Critical couplings of the well (1 + r²)e^(−r²) in two dimensions, from Birman–Schwinger traces

In the continuum in two dimensions, H = −∇² − g v(r) (ħ = 1, mass ½), with v(r) = (1 + r²)e^(−r²). Bound states with |m| = 1 appear at couplings g₁ < g₂ < …. Bound the first two from the sums Tₙ = Σⱼ gⱼ⁻ⁿ, then repeat for |m| = 2 and for |m| = 3.

Bounds are rounded outwards (lower ones down, upper ones up). Percentages come from the printed numbers.

At zero energy the radial function is r f, with f″ + 3f′/r = −g v f and f(0) = 1. It decays when the Jost function D(g) = f(∞) vanishes. Expanding f = Σ(−g)ⁿfₙ gives f₀ = 1 and fₙ₊₁(r) = ∫₀^r s v(s) [1 − (s/r)²] fₙ(s) ds/2, and these nested integrals were enclosed with piecewise Taylor polynomials in 0.3 s. With D = Σ(−g)ⁿdₙ:

d₁ = ∫ r v dr/2 = 1/2 = 0.5
d₂ ≈ 0.07315990, d₃ ≈ 0.005059427, d₄ ≈ 0.0002034553, d₅ ≈ 5.346591×10⁻⁶, d₆ ≈ 9.898145×10⁻⁸

Decimals are shown rounded, and later steps use unrounded values. D is the determinant Π(1 − g/gⱼ) of a positive kernel, so T₁ = d₁, T₂ = d₁T₁ − 2d₂, and so on by Newton's identities:

T₂ ≈ 0.25000000 − 0.14631981 ≈ 0.10368019
T₃ ≈ 0.0518400964 − 0.0365799518 + 0.0151782813 ≈ 0.030438426
T₄ ≈ 0.0152192129 − 0.0075852329 + 0.0025297136 − 0.0008138213 ≈ 0.0093498723
T₅ ≈ 0.0028976315, T₆ ≈ 0.00089976613

Positivity means Tₙ^(−1/n) < g₁ < Tₙ₋₁/Tₙ. By Bonferroni's inequalities, the first zero of D cut off at order n is a lower bound for odd n and an upper one for even n. A validated node count gives 3.2185343 < g₁ < 3.2185344, and brackets give each printed bound's relative error, from the middle of that interval.

n | Tₙ^(−1/n) | Tₙ₋₁/Tₙ | zero at order n
1 | 2.00 (38%) | none | 2.00 (38%)
2 | 3.10 (3.7%) | 4.83 (50%) | none
3 | 3.202 (0.51%) | 3.41 (5.9%) | 3.11 (3.4%)
4 | 3.2158 (0.085%) | 3.256 (1.2%) | 3.230 (0.36%)
5 | 3.21803 (0.016%) | 3.2268 (0.26%) | 3.21788 (0.020%)
6 | 3.218437 (0.0030%) | 3.2205 (0.061%) | 3.218564 (0.00092%)

Four traces also define a 2×2 Ritz problem, (T₁ − gT₂)(T₃ − gT₄) = (T₂ − gT₃)², or g² − 35.41065g + 104.1901 = 0. Its roots G₁ ≈ 3.23852 and G₂ ≈ 32.172 give g₁ ≤ 3.239, 1.8 times closer than T₃/T₄, and g₂ ≤ 32.2. Taking G₂⁻⁴ ≈ 9.33×10⁻⁷ out of T₄ raises that trace's bound from 3.215870 to g₁ ≥ 3.215950, which removes 3.0% of its error. Taking G₁⁻² ≈ 0.095347 out of T₂ gives g₂ ≥ 10.9, which is 20% below the node count's g₂ ≈ 13.552.

For |m| = 2, the kernel is [1 − (s/r)⁴]/4:
d₁ = ∫ r v dr/4 = 1/4 = 0.25
d₂ ≈ 0.02343750, d₃ ≈ 0.001169049, d₄ ≈ 0.00003634280
T₂ ≈ 0.06250000 − 0.04687500 ≈ 0.01562500
T₃ ≈ 0.003906250 − 0.005859375 + 0.003507146 ≈ 0.001554021
T₄ ≈ 0.0003885051 − 0.0003662109 + 0.0002922621 − 0.0001453712 ≈ 0.0001691851
Then g² − 78.82594g + 631.6875 = 0, so 8.768 ≤ g₁ ≤ 9.06 and, from T₂, 17.0 ≤ g₂ ≤ 69.8.

For |m| = 3, the kernel is [1 − (s/r)⁶]/6:
d₁ = ∫ r v dr/6 = 1/6 ≈ 0.1666667
d₂ ≈ 0.01143894, d₃ ≈ 0.0004436267, d₄ ≈ 0.00001117824
T₂ ≈ 0.027777778 − 0.022877885 ≈ 0.004899893
T₃ ≈ 0.0008166488 − 0.0019064904 + 0.0013308802 ≈ 0.0002410386
T₄ ≈ 0.00004017310 − 0.00005604959 + 0.00007393779 − 0.00004471296 ≈ 0.00001334834
Then g² − 142.8532g + 2212.502 = 0, so 16.54 ≤ g₁ ≤ 17.68 and, from T₃, 25.5 ≤ g₂ ≤ 125.2.

In these two cases node counts give g₁ ≈ 8.8173 and 16.783, and g₂ ≈ 23.227 and 35.220, so g₂/g₁ goes from 4.21 to 2.63 and 2.10. Bargmann's 1/T₁ now falls short of g₁ by 55% and 64%, and T₂^(−1/2) by 9.3% and 15%. These intervals don't order the second |m| = 1 level and the first |m| = 3 level, which the node count puts at g ≈ 13.552 and 16.783.